A sum of squares for free fermions on a tree of six sites

The c are fermion operators, and n = c†c. There are N particles. Enclose the lowest eigenvalue E₀ of
  (a) H = 4n₃ − (c†₁c₂ + c†₂c₃ + c†₃c₄ + c†₃c₅ + c†₃c₆ + h.c.); N = 4
  (b) H = 2n₁ − (c†₁c₂ + 3c†₂c₃ + c†₃c₄ + c†₃c₅ + c†₃c₆ + h.c.); N = 2

Bounds are rounded outwards (lower ones down, upper ones up). Unless stated otherwise, percentages come from the rounded numbers as printed.

(a) The aim is to write the energy as a constant plus squares A†A, whose means cannot be negative. H is unchanged by complex conjugation and the site permutations (4 5 6) and (4 5). Average the ground state over the group that these generate, and write ≃ between operators that then have equal means. Then H ≃ 4n₃ − 2c†₁c₂ − 2c†₂c₃ − 6c†₃c₄. Take
  A₁ = c₂ − 5c₃ + c₄ + c₅ + c₆
    A₁†A₁ = n₂ + 25n₃ + n₄ + n₅ + n₆ − (5c†₂c₃ − c†₂c₄ − c†₂c₅ − c†₂c₆ + 5c†₃c₄ + 5c†₃c₅ + 5c†₃c₆ − c†₄c₅ − c†₄c₆ − c†₅c₆ + h.c.) ≃ n₂ + 25n₃ + 3n₄ − 10c†₂c₃ + 6c†₂c₄ − 30c†₃c₄ + 6c†₄c₅
  A₂ = 3c₁ − 2c₂ + c₃
    A₂†A₂ = 9n₁ + 4n₂ + n₃ − (6c†₁c₂ − 3c†₁c₃ + 2c†₂c₃ + h.c.) ≃ 9n₁ + 4n₂ + n₃ − 12c†₁c₂ + 6c†₁c₃ − 4c†₂c₃
  A₃ = 2c†₂ + 3c†₃ + 7c†₄ + 3c†₆
    A₃†A₃ = 71 − 4n₂ − 9n₃ − 49n₄ − 9n₆ − (6c†₂c₃ + 14c†₂c₄ + 6c†₂c₆ + 21c†₃c₄ + 9c†₃c₆ + 21c†₄c₆ + h.c.) ≃ 71 − 4n₂ − 9n₃ − 58n₄ − 12c†₂c₃ − 40c†₂c₄ − 60c†₃c₄ − 42c†₄c₅
  A₄ = 6c†₁ + 6c†₂ + c†₃
    A₄†A₄ = 73 − 36n₁ − 36n₂ − n₃ − (36c†₁c₂ + 6c†₁c₃ + 6c†₂c₃ + h.c.) ≃ 73 − 36n₁ − 36n₂ − n₃ − 72c†₁c₂ − 12c†₁c₃ − 12c†₂c₃
  (Σn − 4) ≃ −4 + n₁ + n₂ + n₃ + 3n₄, whose mean is 0
Let W = 14A₁†A₁ + A₂†A₂ + 2A₃†A₃ + A₄†A₄ + 27(Σn − 4), and compare it with the energy term by term:
operator | coefficient in W | in 90H
c†₁c₂ | −12 − 72 = −84 | −180
c†₂c₃ | 14·(−10) − 4 + 2·(−12) − 12 = −180 | −180
c†₃c₄ | 14·(−30) + 2·(−60) = −540 | −540
n₃ | 14·25 + 1 + 2·(−9) − 1 + 27 = 359 | 360
n₂ | 14 + 4 + 2·(−4) − 36 + 27 = 1 | 0
c†₂c₄ | 14·6 + 2·(−40) = 4 | 0
n₄ | 14·3 + 2·(−58) + 27·3 = 7 | 0
c†₄c₅ | 14·6 + 2·(−42) = 0 | 0
n₁ | 9 − 36 + 27 = 0 | 0
c†₁c₃ | 6 − 12 = −6 | 0
1 | 2·71 + 73 + 27·(−4) = 107 | 0
So 90H ≃ W − 107 − n₂ + n₃ − 7n₄ − 96c†₁c₂ + 6c†₁c₃ − 4c†₂c₄. As ⟨W⟩ ≥ 0 and products of n's have means in [0, 1] and the other terms in [−½, ½], E₀ ≥ (−107 − 1 − 7 − 48 − 3 − 2)/90 = −28/15 ≥ −1.8667.

For an upper bound, take the state (unnormalized; a ket lists its sites' occupations, and its own creation operators stand in the order of those sites):
  |110110⟩ − |110101⟩ + |110011⟩ + |101110⟩ − |101101⟩ + |101011⟩ + 5|100111⟩ + |011110⟩ − |011101⟩ + |011011⟩ + 5|010111⟩ + |001111⟩ on sites 1, 2, 3, 4, 5 and 6, with ⟨c†₁c₂⟩ = 7/15, ⟨c†₂c₃⟩ = 2/15, ⟨c†₃c₄⟩ = ⟨c†₃c₅⟩ = ⟨c†₃c₆⟩ = 1/6, ⟨n₃⟩ = 7/60
This gives −2·(7/15) − 2·(2/15) − 6·(1/6) = −11/5 from the hopping and 4·(7/60) = 7/15 from the site terms. So ⟨H⟩ = −26/15 ≤ −1.7333.

Hence −1.8667 ≤ E₀ ≤ −1.7333, a gap of 6.1% of the energy that the trial state gains by hopping (2.2). Numerically (uncertified) E₀ ≈ −1.7604, so the lower bound has 80% of the slack. Of the unrounded lower bound's slack in the ground state, in shares rounded to add up, the squares in turn hold 2%, 6%, 10%, 1%, and the leftover terms 81%.

(b) Average as before. Then H ≃ 2n₁ − 2c†₁c₂ − 6c†₂c₃ − 6c†₃c₄. Take
  A₁ = c₁ − 4c₂ + 5c₃ − 2c₄ − 2c₆
    A₁†A₁ = n₁ + 16n₂ + 25n₃ + 4n₄ + 4n₆ − (4c†₁c₂ − 5c†₁c₃ + 2c†₁c₄ + 2c†₁c₆ + 20c†₂c₃ − 8c†₂c₄ − 8c†₂c₆ + 10c†₃c₄ + 10c†₃c₆ − 4c†₄c₆ + h.c.) ≃ n₁ + 16n₂ + 25n₃ + 8n₄ − 8c†₁c₂ + 10c†₁c₃ − 8c†₁c₄ − 40c†₂c₃ + 32c†₂c₄ − 40c†₃c₄ + 8c†₄c₅
  A₂ = 8c₁ − 2c₂ + c₄ + c₅ + c₆
    A₂†A₂ = 64n₁ + 4n₂ + n₄ + n₅ + n₆ − (16c†₁c₂ − 8c†₁c₄ − 8c†₁c₅ − 8c†₁c₆ + 2c†₂c₄ + 2c†₂c₅ + 2c†₂c₆ − c†₄c₅ − c†₄c₆ − c†₅c₆ + h.c.) ≃ 64n₁ + 4n₂ + 3n₄ − 32c†₁c₂ + 48c†₁c₄ − 12c†₂c₄ + 6c†₄c₅
  A₃ = c†₁ + 4c†₂ + 5c†₃ + c†₄ + c†₅ + 2c†₆
    A₃†A₃ = 48 − n₁ − 16n₂ − 25n₃ − n₄ − n₅ − 4n₆ − (4c†₁c₂ + 5c†₁c₃ + c†₁c₄ + c†₁c₅ + 2c†₁c₆ + 20c†₂c₃ + 4c†₂c₄ + 4c†₂c₅ + 8c†₂c₆ + 5c†₃c₄ + 5c†₃c₅ + 10c†₃c₆ + c†₄c₅ + 2c†₄c₆ + 2c†₅c₆ + h.c.) ≃ 48 − n₁ − 16n₂ − 25n₃ − 6n₄ − 8c†₁c₂ − 10c†₁c₃ − 8c†₁c₄ − 40c†₂c₃ − 32c†₂c₄ − 40c†₃c₄ − 10c†₄c₅
  (Σn − 2) ≃ −2 + n₁ + n₂ + n₃ + 3n₄, whose mean is 0
Let W = 3A₁†A₁ + A₂†A₂ + 3A₃†A₃ − 3(Σn − 2):
operator | in W | in 40H
c†₁c₂ | 3·(−8) − 32 + 3·(−8) = −80 | −80
c†₂c₃ | 3·(−40) + 3·(−40) = −240 | −240
c†₃c₄ | 3·(−40) + 3·(−40) = −240 | −240
n₁ | 3 + 64 + 3·(−1) − 3 = 61 | 80
c†₁c₃ | 3·10 + 3·(−10) = 0 | 0
c†₁c₄ | 3·(−8) + 48 + 3·(−8) = 0 | 0
n₂ | 3·16 + 4 + 3·(−16) − 3 = 1 | 0
c†₂c₄ | 3·32 − 12 + 3·(−32) = −12 | 0
n₃ | 3·25 + 3·(−25) − 3 = −3 | 0
n₄ | 3·8 + 3 + 3·(−6) − 3·3 = 0 | 0
c†₄c₅ | 3·8 + 6 + 3·(−10) = 0 | 0
1 | 3·48 − 3·(−2) = 150 | 0
So 40H ≃ W − 150 + 19n₁ − n₂ + 3n₃ + 12c†₂c₄. Thus E₀ ≥ (−150 − 1 − 6)/40 = −3.925.

For an upper bound, take the state:
  |110000⟩ + 2|101000⟩ + |100100⟩ + |100010⟩ + |100001⟩ + 5|011000⟩ + 5|010100⟩ + 5|010010⟩ + 5|010001⟩ + 4|001100⟩ + 4|001010⟩ + 4|001001⟩ on sites 1, 2, 3, 4, 5 and 6, with ⟨c†₁c₂⟩ = 25/156, ⟨c†₂c₃⟩ = 31/78, ⟨c†₃c₄⟩ = ⟨c†₃c₅⟩ = ⟨c†₃c₆⟩ = 9/52, ⟨n₁⟩ = 2/39
This gives −2·(25/156) − 6·(31/78) − 6·(9/52) = −146/39 from the hopping and 2·(2/39) = 4/39 from the site terms. So ⟨H⟩ = −142/39 ≤ −3.6410.

Hence −3.925 ≤ E₀ ≤ −3.6410, a gap of 7.6% of the energy that the trial state gains by hopping (3.744). Numerically E₀ ≈ −3.6511, so the lower bound has 96% of the slack. The squares hold 3%, 4%, 23%, and the leftover terms 70%.